Spectral gap of a quantum graph with eleven vertices and 19 wires

The wires are AC, AD, BE, BH, CI, DG, DI, EJ, FK, GH, HI of length 1; AB, BJ, CF, DE, EH, FG, GI, IJ of length 3. The Hamiltonian is −d²/dx², with ψ continuous and outgoing slopes that add up to zero at each vertex, so λ₁ = 0. Bound the gap λ₂. Does an extra wire raise it or lower it?

Bounds are rounded outwards (lower ones down, upper ones up). Percentages and ratios come from the printed bounds.

Cutting FK disconnects the graph, so rearrangement compares it only with an interval of the same length 35 (Nicaise): λ₂ ≥ π²/1225 ≥ 0.00805.

From above, take ψ linear on each wire, with A = 0, B = −3, C = 2, D = 0, E = −4, F = 10, G = 1, H = −1, I = 0, J = −4, K = 11.

wire | ℓ | ∫ψ′² | ∫ψ | ∫ψ²
AB | 3 | 3 | −9/2 | 9
AC | 1 | 4 | 1 | 4/3
AD | 1 | 0 | 0 | 0
BE | 1 | 1 | −7/2 | 37/3
BH | 1 | 4 | −2 | 13/3
BJ | 3 | 1/3 | −21/2 | 37
CF | 3 | 64/3 | 18 | 124
CI | 1 | 4 | 1 | 4/3
DE | 3 | 16/3 | −6 | 16
DG | 1 | 1 | 1/2 | 1/3
DI | 1 | 0 | 0 | 0
EH | 3 | 3 | −15/2 | 21
EJ | 1 | 0 | −4 | 16
FG | 3 | 27 | 33/2 | 111
FK | 1 | 1 | 21/2 | 331/3
GH | 1 | 4 | 0 | 1/3
GI | 3 | 1/3 | 3/2 | 1
HI | 1 | 1 | −1/2 | 1/3
IJ | 3 | 16/3 | −6 | 16
all | 35 | 257/3 | 9/2 | 1445/3

With its mean removed, λ₂ ≤ (257/3)/(1445/3 − (9/2)²/35) = 35980/202057 ≤ 0.1781.

On all such functions, ∫ψ′² − 0.15∫ψ² has the diagonal (2.083, 2.267, 2.083, 3.033, 2.267, 1.317, 2.267, 3.033, 3.217, 1.317, 0.95) and the off-diagonals −1.025 for ℓ = 1 and −0.4083 for ℓ = 3. Of its pivots 2.08, 2.19, 1.56, 2.34, 1.66, 1.20, 1.59, 1.07, −4.42, 1.59, 0.098, one is negative, so these functions' gap exceeds 0.15. The rest of a general ψ vanishes at the vertices, adds its energy without a cross term, and costs at least π²/9. By Cauchy–Schwarz, 1/λ₂ ≤ 1/0.15 + 9/π², so λ₂ ≥ 0.1319. Dividing the wires into equal elements, the same two arguments give:

length | nodes | lower | upper | width/upper | time
1 | 27 | 0.1602 | 0.1630 | 1.7% | 2 ms
1/2 | 62 | 0.16063 | 0.16130 | 0.42% | 3 ms
1/4 | 132 | 0.16072 | 0.16090 | 0.11% | 10 ms
1/8 | 272 | 0.160748 | 0.160790 | 0.026% | 60 ms

On a wire of length ℓ, a solution of energy k² is fixed by its end values, which allows an exact count. The number of levels below k² is Σ⌊kℓ/π⌋ plus the number of negative Gaussian pivots of the vertex matrix with diagonal Σ cot kℓ and off-diagonals −1/sin kℓ.

Here every kℓ is below π, so only the pivots count.

k | pivots, A to K | count
0.40094 | 5.10, 5.26, 3.76, 5.64, 3.86, 2.79, 3.64, 1.77, −24.3, 3.27, 4.3×10⁻⁵ | 1
0.40095 | 5.10, 5.26, 3.76, 5.64, 3.86, 2.79, 3.64, 1.77, −24.3, 3.27, −5.9×10⁻⁵ | 2

The count alone gives 0.1607528 ≤ λ₂ ≤ 0.1607610, and its lower bound is 20 times the first one.

An extra wire adds both a connection and some length. The same count is repeated for four of the 55 pairs of vertices, starting where the trial ψ differs most.

added | ℓ | trial ψ at its vertices | new λ₂ ≥ | new λ₂ ≤ | change of midpoint
EK | 1 | −4, 11 | 0.29855 | 0.29856 | +86%
EK | 3 | −4, 11 | 0.22481 | 0.22482 | +40%
EK | 8 | −4, 11 | 0.10476 | 0.10477 | −35%
GK | 1 | 1, 11 | 0.19705 | 0.19706 | +23%
GK | 3 | 1, 11 | 0.16082 | 0.16083 | +0.04%
GK | 8 | 1, 11 | 0.088301 | 0.088302 | −45%
EI | 1 | −4, 0 | 0.17003 | 0.17004 | +5.8%
EI | 3 | −4, 0 | 0.16175 | 0.16176 | +0.62%
EI | 8 | −4, 0 | 0.13279 | 0.13280 | −17%
AH | 1 | 0, −1 | 0.16273 | 0.16274 | +1.2%
AH | 3 | 0, −1 | 0.16138 | 0.16139 | +0.39%
AH | 8 | 0, −1 | 0.14516 | 0.14517 | −9.7%

Among these, the largest rise is 86%, for EK of length 1, and the largest fall is 45%, for GK of length 8.